Order of two Bloch levels at K in a hexagonal lattice with space group P6̄c2

A particle in the infinite continuum has H = −∇² + V, with

V = −0.8 C₁ + 0.6 C₂
C₁ = [sin x − sin y − sin(x − y)] cos 2z
C₂ = [sin(2x − y) − sin(x − 2y) − sin(x + y)] sin z

The coordinates are the phases bᵢ·r of the cell's reciprocal basis, so ∇² = ∂x² + ∂x∂y + ∂y² + 0.25∂z², with energies in units of ħ²b₁²/2m. Reciprocal vectors G = (h, j, l) have integer entries, and |G|² = h² + hj + j² + 0.25l².

At Bloch vectors ±k, with k = (1/3, 1/3, 0), sector A is even under (x, y, z) → (−x + y, y, z + π) and (−y, −x, −z). Sector B is even under (−y, −x, z + π) and (x, x − y, z + π), and odd under (x, y, −z + π). Bound their lowest levels, E_A and E_B, and Δ = E_B − E_A.

Bounds are rounded outwards (lower ones down, upper ones up), and each term in a sum's upper bound is rounded up. Percentages, and bounds on Δ for this V, come from the printed numbers.

Term by term V ≥ −(0.8×3 + 0.6×3) = −4.2, and subdividing the cell proves V ≥ v = −2.08.

Sector A has symmetrized waves of kinetic energy 1/3, 7/12, 4/3, …, of which six are needed.

function | kinetic energy t | mean square
f₁ = cos(2x/3 − y/3) + cos(x/3 − 2y/3) + cos(x/3 + y/3) | 1/3 | 3/2
f₂ = [sin(4x/3 − 2y/3) − sin(2x/3 − 4y/3) − sin(2x/3 + 2y/3)] sin z | 19/12 | 3/4
f₃ = [sin(5x/3 − 4y/3) + sin(5x/3 − y/3) − sin(4x/3 − 5y/3) − sin(4x/3 + y/3) − sin(x/3 − 5y/3) − sin(x/3 + 4y/3)] sin z | 31/12 | 3/2
f₄ = [sin(5x/3 − 4y/3) − sin(5x/3 − y/3) + sin(4x/3 − 5y/3) − sin(4x/3 + y/3) − sin(x/3 − 5y/3) + sin(x/3 + 4y/3)] cos 2z | 10/3 | 3/2
f₅ = [sin(7x/3 − 5y/3) + sin(7x/3 − 2y/3) − sin(5x/3 − 7y/3) − sin(5x/3 + 2y/3) − sin(2x/3 − 7y/3) − sin(2x/3 + 5y/3)] sin z | 55/12 | 3/2
f₆ = [sin(8x/3 − 4y/3) − sin(4x/3 − 8y/3) − sin(4x/3 + 4y/3)] sin z | 67/12 | 3/4

C₁f₁ = −(1/2) f₄
C₂f₁ = (1/2) f₂ + (1/2) f₃ + (1/2) f₅ + (1/2) f₆
Vf₁ = 0.3 f₂ + 0.3 f₃ + 0.4 f₄ + 0.3 f₅ + 0.3 f₆

So f₁ has energy θ = 1/3, and squared couplings (after normalization) w₂ = 0.3²/2 = 0.045, w₃ = 0.3² = 0.09, w₄ = 0.4² = 0.16, w₅ = 0.3² = 0.09 and w₆ = 0.3²/2 = 0.045. W = V − v is nonnegative with mean 2.08 in f₁, so Cauchy–Schwarz gives W ≥ |Wf₁⟩⟨Wf₁|/⟨f₁, Wf₁⟩ (Aronszajn). This rank-one term lifts the lowest level of −∇² + v from −131/75 to at least E, for any E between that and the next level, −449/300, at which Σ w/(t + v − E) ≤ 2.08²/(E + 131/75) − 2.08. At E = −1.5 the left side is 0.045/(301/300) + 0.09/(601/300) + 0.16/(413/150) + 0.09/(1201/300) + 0.045/(1501/300) ≤ 0.045 + 0.045 + 0.059 + 0.023 + 0.009 = 0.181 and the right is at least 15.459, so E_A ≥ −1.5. V averages 0 in f₄, so f₁ + u f₄ has energy (1/3 + 0.8 u + (10/3) u²)/(1 + u²), and u = −0.13 gives E_A ≤ 0.29.

Sector B starts at t = 7/12, 4/3, 19/12, …, of which seven are needed.

function | t | mean square
g₁ = [sin(2x/3 − y/3) − sin(x/3 − 2y/3) − sin(x/3 + y/3)] cos z | 7/12 | 3/4
g₂ = [cos(4x/3 − 2y/3) + cos(2x/3 − 4y/3) + cos(2x/3 + 2y/3)] sin 2z | 7/3 | 3/4
g₃ = [cos(5x/3 − 4y/3) − cos(5x/3 − y/3) − cos(4x/3 − 5y/3) + cos(4x/3 + y/3) + cos(x/3 − 5y/3) − cos(x/3 + 4y/3)] cos z | 31/12 | 3/2
g₄ = [cos(5x/3 − 4y/3) + cos(5x/3 − y/3) + cos(4x/3 − 5y/3) + cos(4x/3 + y/3) + cos(x/3 − 5y/3) + cos(x/3 + 4y/3)] sin 2z | 10/3 | 3/2
g₅ = [cos(5x/3 − 4y/3) − cos(5x/3 − y/3) − cos(4x/3 − 5y/3) + cos(4x/3 + y/3) + cos(x/3 − 5y/3) − cos(x/3 + 4y/3)] cos 3z | 55/12 | 3/2
g₆ = [cos(7x/3 − 5y/3) + cos(7x/3 − 2y/3) + cos(5x/3 − 7y/3) + cos(5x/3 + 2y/3) + cos(2x/3 − 7y/3) + cos(2x/3 + 5y/3)] sin 2z | 16/3 | 3/2
g₇ = [cos(8x/3 − 4y/3) + cos(4x/3 − 8y/3) + cos(4x/3 + 4y/3)] sin 2z | 19/3 | 3/4

C₁g₁ = (1/4) g₃ + (1/4) g₅
C₂g₁ = (1/4) g₂ − (1/4) g₄ + (1/4) g₆ − (1/4) g₇
Vg₁ = 0.15 g₂ − 0.2 g₃ − 0.15 g₄ − 0.2 g₅ + 0.15 g₆ − 0.15 g₇

Here θ = 7/12, and w₂ = 0.15² = 0.0225, w₃ = 0.2²×2 = 0.08, w₄ = 0.15²×2 = 0.045, w₅ = 0.2²×2 = 0.08, w₆ = 0.15²×2 = 0.045 and w₇ = 0.15² = 0.0225. Now W has mean 2.08, and E = −0.75 lies between −449/300 and −56/75. The sum is 0.0225/(301/300) + 0.08/(94/75) + 0.045/(601/300) + 0.08/(244/75) + 0.045/(1201/300) + 0.0225/(1501/300) ≤ 0.023 + 0.064 + 0.023 + 0.025 + 0.012 + 0.005 = 0.152, against 2.08²/(56/75) − 2.08 ≥ 3.714, so E_B ≥ −0.75. V averages 0 in g₃, so g₁ + u g₃ has energy (7/12 − 0.8 u + (31/6) u²)/(1 + 2 u²), and u = 0.098 gives E_B ≤ 0.55.

So far −1.04 ≤ Δ ≤ 2.05, which leaves the order open. Now let P project on a sector's n functions of least kinetic energy, listed above or not. Ritz's upper bound ignores the rest. Schur's lower bound keeps the couplings to them, but lowers V to −2.08 among them. Aronszajn's lowers W = V + 2.08 ≥ 0 to WP(PWP)⁻¹PW, and also bounds the second level, which Temple's inequality needs.

sector | n | Ritz (upper) | Schur | Aronszajn | Temple | (upper − best lower)/splitting | time
A | 1 | 0.34 | −1.50 | −1.50 | no bound | 583% | 4 ms
A | 4 | 0.34 | −0.59 | −0.54 | no bound | 279% | 4 ms
A | 11 | 0.26 | 0.03 | 0.06 | −89.89 | 63% | 5 ms
A | 25 | 0.173 | 0.150 | 0.152 | −0.374 | 6.7% | 7 ms
A | 62 | 0.15916 | 0.15844 | 0.15846 | 0.11872 | 0.22% | 15 ms
A | 142 | 0.1585682 | 0.1585648 | 0.1585649 | 0.1581931 | 0.0010% | 50 ms
B | 1 | 0.59 | −0.75 | −0.75 | no bound | 425% | 3 ms
B | 3 | 0.59 | 0.09 | 0.14 | no bound | 143% | 4 ms
B | 7 | 0.53 | 0.39 | 0.41 | 0.13 | 38% | 4 ms
B | 18 | 0.4806 | 0.4711 | 0.4714 | 0.4197 | 2.9% | 6 ms
B | 41 | 0.47463 | 0.47412 | 0.47413 | 0.46800 | 0.16% | 9 ms
B | 91 | 0.4742265 | 0.4742177 | 0.4742178 | 0.4740355 | 0.0028% | 24 ms
B | 205 | 0.47421883 | 0.47421879 | 0.47421879 | 0.47421756 | 1.3×10⁻⁵% | 0.1 s

Hence 0.31565059 ≤ Δ ≤ 0.31565393, and A is lower. Among all the levels at this k (uncertified), E_A is band 5 and E_B is band 8.

First-order perturbation theory gives Δ = 0.25. Second order gives 1/3 − 0.045/1.25 − 0.09/2.25 − 0.16/3 − 0.09/4.25 − 0.045/5.25 ≈ 0.1743 for A, which is provably too high, by about 5.0% of |Δ|. For B it gives 7/12 − 0.0225/1.75 − 0.08/2 − 0.045/2.75 − 0.08/4 − 0.045/4.75 − 0.0225/5.75 ≈ 0.4807, which is provably too high, by about 2.1% of |Δ|.

With λV in place of V, the two unrounded second-order sums predict Δ ≈ 0.25 + 0.05647 λ².

λ | predicted | certified Δ
−1 | 0.306 | [0.315, 0.316]
0.25 | 0.254 | [0.253, 0.254]
0.5 | 0.264 | [0.264, 0.265]
1 | 0.306 | [0.315, 0.316]
2 | 0.476 | [0.566, 0.567]
4 | 1.15 | [1.20, 1.21]